Cutting a C₁₃H₁₁ radical with two hexagons into fragments: lower bounds in the Hubbard model

The molecule is C₁₃H₁₁, with the SMILES [CH2]C(=C)c1ccc2ccccc2c1. Its 13 carbons, numbered in that order, have one π orbital each, and the 14 bonds are 1–2–3, 4–5–…–13, 2–4, 4–13 and 7–12. The Hamiltonian is H = −t Σ hᵢⱼ + U Σ nᵢ↑nᵢ↓, where hᵢⱼ = Σσ (c†ᵢσ cⱼσ + h.c.) hops along a bond. Here t = 1 and U = 6, so energies are in units of t.

We bound E₀, the lowest energy of this finite lattice model with 13 π electrons, using interacting pieces of at most six atoms.

Bounds are rounded outwards (lower ones down, upper ones up, after a tiny safety margin that can shift even round values). Gaps and percentages come from the printed numbers.

From above, the best determinant found gives −4.499 and a matrix-product state of bond dimension 200 gives E₀ ≤ −5.735, with a hopping energy of −10.6. For a lower bound, put xᵢ = nᵢ − 1 and qᵢ = xᵢ²/2. Since Σxᵢ = 0, the on-site terms equal 6Σqᵢ. If H is cut into pieces, E₀ is at least the sum of their lowest eigenvalues, each taken over all electron numbers N and spins S (Anderson's bound).

Start with the stars (an atom and its neighbours). A piece that lies inside a larger one is dropped. Each term is shared equally among those of the 11 pieces that contain it. Like pieces share a row.

piece | how many | N, S | energy ≥
−(h₁₂ + h₂₃) − (1/2)h₂₄ + 6(q₁ + q₃) + 3q₂ + (3/2)q₄ | 1 | 4, 1 | −1.2626
−(1/2)(h₂₄ + h₄₅ + h₄,₁₃) + 3q₂ + (3/2)q₄ + 2(q₅ + q₁₃) | 1 | 4, 1 | −0.8322
−(1/2)(h₄₅ + h₅₆) + (3/2)q₄ + 2(q₅ + q₆) | 4 | 3, 1/2 | −0.6500
−(1/2)(h₄,₁₃ + h₁₂,₁₃) + (3/2)(q₄ + q₁₂) + 2q₁₃ | 1 | 3, 1/2 | −0.6813
−(1/2)(h₆₇ + h₇₈ + h₇,₁₂) + 2(q₆ + q₈) + (3/2)(q₇ + q₁₂) | 2 | 4, 1 | −0.9086
−(1/2)(h₈₉ + h₉,₁₀) + 2(q₈ + q₉ + q₁₀) | 2 | 3, 1/2 | −0.6181

So E₀ ≥ −1.2626 − 0.8322 − 4×0.6500 − 0.6813 − 2×0.9086 − 2×0.6181 = −8.4295. The pieces' ground states disagree: ⟨h₆₇⟩ is 0.91 in {6, 7, 8, 12} but 1.17 in {5, 6, 7} (the symmetry-averaged trial state has 0.70), and ⟨q₄⟩ is 0.028 in {1, 2, 3, 4} but 0.126 in {2, 4, 5, 13} (the trial state has 0.076). Moving a little of a term to the piece where it contributes the higher energy raises the sum.

The next table tunes the shares, then adds a free-electron piece that spans the whole graph (its minimum is −Σ|one-electron levels|), and then lets overlapping pieces trade terms Sᵢ·Sⱼ, xᵢxⱼ and longer hops that cancel in the sum. A linking piece is a bond that those rings miss, with its neighbours if that makes at most six.

pieces | how many | atoms in each | equal | tuned | free piece | trades | gap/hopping energy | seconds
bonds | 14 | 2 | −14.78 | −14.63 | −12.53 | −12.53 | 64% | 2.8
stars | 11 | 3–4 | −8.43 | −6.99 | −6.99 | −6.95 | 11% | 4.2
connected triples | 19 | 3 | −9.45 | −8.25 | −8.25 | −8.20 | 23% | 6.5
hexagons with linking pieces | 3 | 6 | −7.07 | −6.75 | −6.75 | −6.72 | 9.3% | 11
connected sets of four | 28 | 4 | −9.24 | −6.77 | −6.77 | −6.56 | 7.8% | 29
bonds with all their neighbours | 12 | 4–6 | −8.19 | −6.51 | −6.51 | −6.36 | 5.9% | 32

For the bonds with all their neighbours, the three steps remove 68%, 0% and 6% of the equal shares' gap. The connected sets of four end above the hexagons with linking pieces, although the latter have up to six atoms.

Here is a whole certificate on the bonds with all their neighbours, with the shares from the column “tuned” rounded. Two pieces are left with no terms. A piece's slack is its mean in the trial state less its bound.

piece | copies | N, S | energy ≥ | slack
−(h₁₂ + h₂₃) − 0.7h₂₄ − 0.15h₄₅ − 0.2h₄,₁₃ + 6(q₁ + q₃) + 6.05q₂ + 1.85q₄ − 0.05q₅ + 0.05q₁₃ | 1 | 5, 1/2 or 7, 1/2 | −1.302 | 0.060
−0.3h₂₄ − 0.85h₄₅ − 0.45h₄,₁₃ − 0.5h₅₆ − 0.05q₂ + 4q₄ + 5.35q₅ + 0.5q₆ + 0.85q₁₃ | 1 | 5, 1/2 | −0.998 | 0.132
0.05(q₄ + q₁₃) | 1 | 2, 0 or 2, 1 | −0.001 | 0.008
−0.35h₄,₁₃ − 0.4(h₇,₁₂ + h₁₁,₁₂) − 0.8h₁₂,₁₃ + 0.1q₄ + 0.2q₇ + 0.5q₁₁ + 4.15q₁₂ + 4.7q₁₃ | 1 | 5, 1/2 | −0.913 | 0.154
−0.5h₅₆ − 0.85h₆₇ − 0.4h₇₈ − 0.3h₇,₁₂ + 0.7q₅ + 5.25q₆ + 4.15q₇ + 0.55q₈ − 0.05q₁₂ | 1 | 5, 1/2 | −0.953 | 0.145
−0.15(h₆₇ + h₇,₁₂) − 0.35h₇₈ − 0.2h₈₉ + 0.25(q₆ + q₉) + 1.85q₇ + 2.25q₈ − 0.05q₁₂ | 1 | 5, 1/2 | −0.383 | 0.060
−0.25h₇₈ − 0.65h₈₉ − 0.35h₉,₁₀ − 0.15q₇ + 3.3q₈ + 3.7q₉ + 0.55q₁₀ | 1 | 3, 1/2 or 5, 1/2 | −0.628 | 0.076
−0.15h₇,₁₂ − 0.2(h₁₀,₁₁ + h₁₂,₁₃) − 0.4h₁₁,₁₂ − 0.05q₇ + 0.25q₁₀ + 2.35q₁₁ + 2.05q₁₂ + 0.35q₁₃ | 1 | 4, 0 or 6, 0 | −0.441 | 0.076
−0.15h₈₉ − 0.35h₉,₁₀ − 0.25h₁₀,₁₁ − 0.1q₈ + 1.6q₉ + 2.1q₁₀ + 0.4q₁₁ | 1 | 4, 0 | −0.412 | 0.048
−0.3h₉,₁₀ − 0.55h₁₀,₁₁ − 0.2h₁₁,₁₂ + 0.45q₉ + 3.1q₁₀ + 2.75q₁₁ − 0.1q₁₂ | 1 | 4, 0 | −0.526 | 0.061

So E₀ ≥ −1.302 − 0.998 − 0.001 − 0.913 − 0.953 − 0.383 − 0.628 − 0.441 − 0.412 − 0.526 = −6.557. The slacks add up to 0.820, which is this certificate's gap up to rounding, and 19% of that lies in the piece on {4, 7, 11, 12, 13}. The best entry in the table of all the cuts gives −6.36 ≤ E₀ ≤ −5.735.